Onsager's bound for 56 ions in a round harmonic trap

56 classical point ions move in three dimensions: 2 of kind A (charge q = 1, stiffness s = 1), 2 of kind B (charge q = 1, stiffness s = 2), 2 of kind C (charge q = 2, stiffness s = 4) and 50 of kind D (charge q = 1, stiffness s = 6). A pair at distance r has the energy qq′/r, and the trap gives each particle qsρ²/2, where ρ is its distance from the centre. Enclose the lowest energy E₀.

Bounds are rounded outwards (lower ones down, upper ones up). Percentage gaps come from the printed bounds.

Onsager's idea is to smear each charge over a ball of radius a. By Newton's theorem that can only lower the repulsions, and it adds the self-energy 3q²/(5a). The result is a charged fluid, whose energy is convex in its density, so it can't lie below the fluid's equilibrium.

The fluid. A layer that encloses the charge y balances at ρ³ = y/s, and adds (3/2)(sy²)^(1/3) per unit charge, whose integral is 0.9(sy⁵)^(1/3). Stiffer kinds lie inside, with empty gaps between them.
kind | y | ρ | energy
D | 0 to 50 | 0 to 2.027 | 1109.80
C | 50 to 54 | 2.321 to 2.381 | 132.68
B | 54 to 56 | 3 to 3.037 | 54.66
A | 56 to 58 | 3.826 to 3.871 | 44.43
The total is 1341.57.

Smearing also raises a particle's trap energy by (3/10)qsa². The two costs are least at a³ = q/s, when the ball has the fluid's density, and then total 0.9q²/a. The table uses the unrounded a.
kind | a | cost each | cost in all
A | 1 | 0.9 | 1.80
B | 0.7937 | 1.13393 | 2.27
C | 0.7937 | 4.53572 | 9.07
D | 0.5503 | 1.63541 | 81.77
Subtracting 94.91 gives E₀ ≥ 1246.66.

The best of 300 numerical descents gives 1246.66 ≤ E₀ ≤ 1254.43. Its particles lie at these ρ:
kind | fluid | crystal | 2a | median distance to the nearest particle of any kind
A | 3.83–3.87 | 2 at 3.79 | 2.00 | 2.22
B | 3.00–3.04 | 2 at 2.98 | 1.59 | 1.47
C | 2.32–2.38 | 2 at 2.18 | 1.59 | 1.16
D | 0.00–2.03 | 8 at 0.78–0.80, 2 at 1.01–1.02, 40 at 1.54–1.71 | 1.10 | 0.89

Overlapping balls account for 3.1% of the gap (uncertified, from unrounded values): 12 CD pairs within 1.34, the closest at 1.16 (under 0.1%) and 177 DD pairs within 1.10, the closest at 0.87 (3.1%). The rest is the smeared crystal's energy above the fluid's. Relative to the correlation energy, 87.14, by which the crystal undercuts the 1341.57 of the fluid, the gap is 8.9%. Other shapes, each at its best size, do no better:
smearing | lower bound | gap
hollow spheres | 1241.9 | 14%
Gaussian clouds | 1243.4 | 13%
balls of one radius, 0.577 | 1244.94 | 11%

By the virial theorem the trap holds a third of E₀, so in any ground state its energy is between 415.55 and 418.15.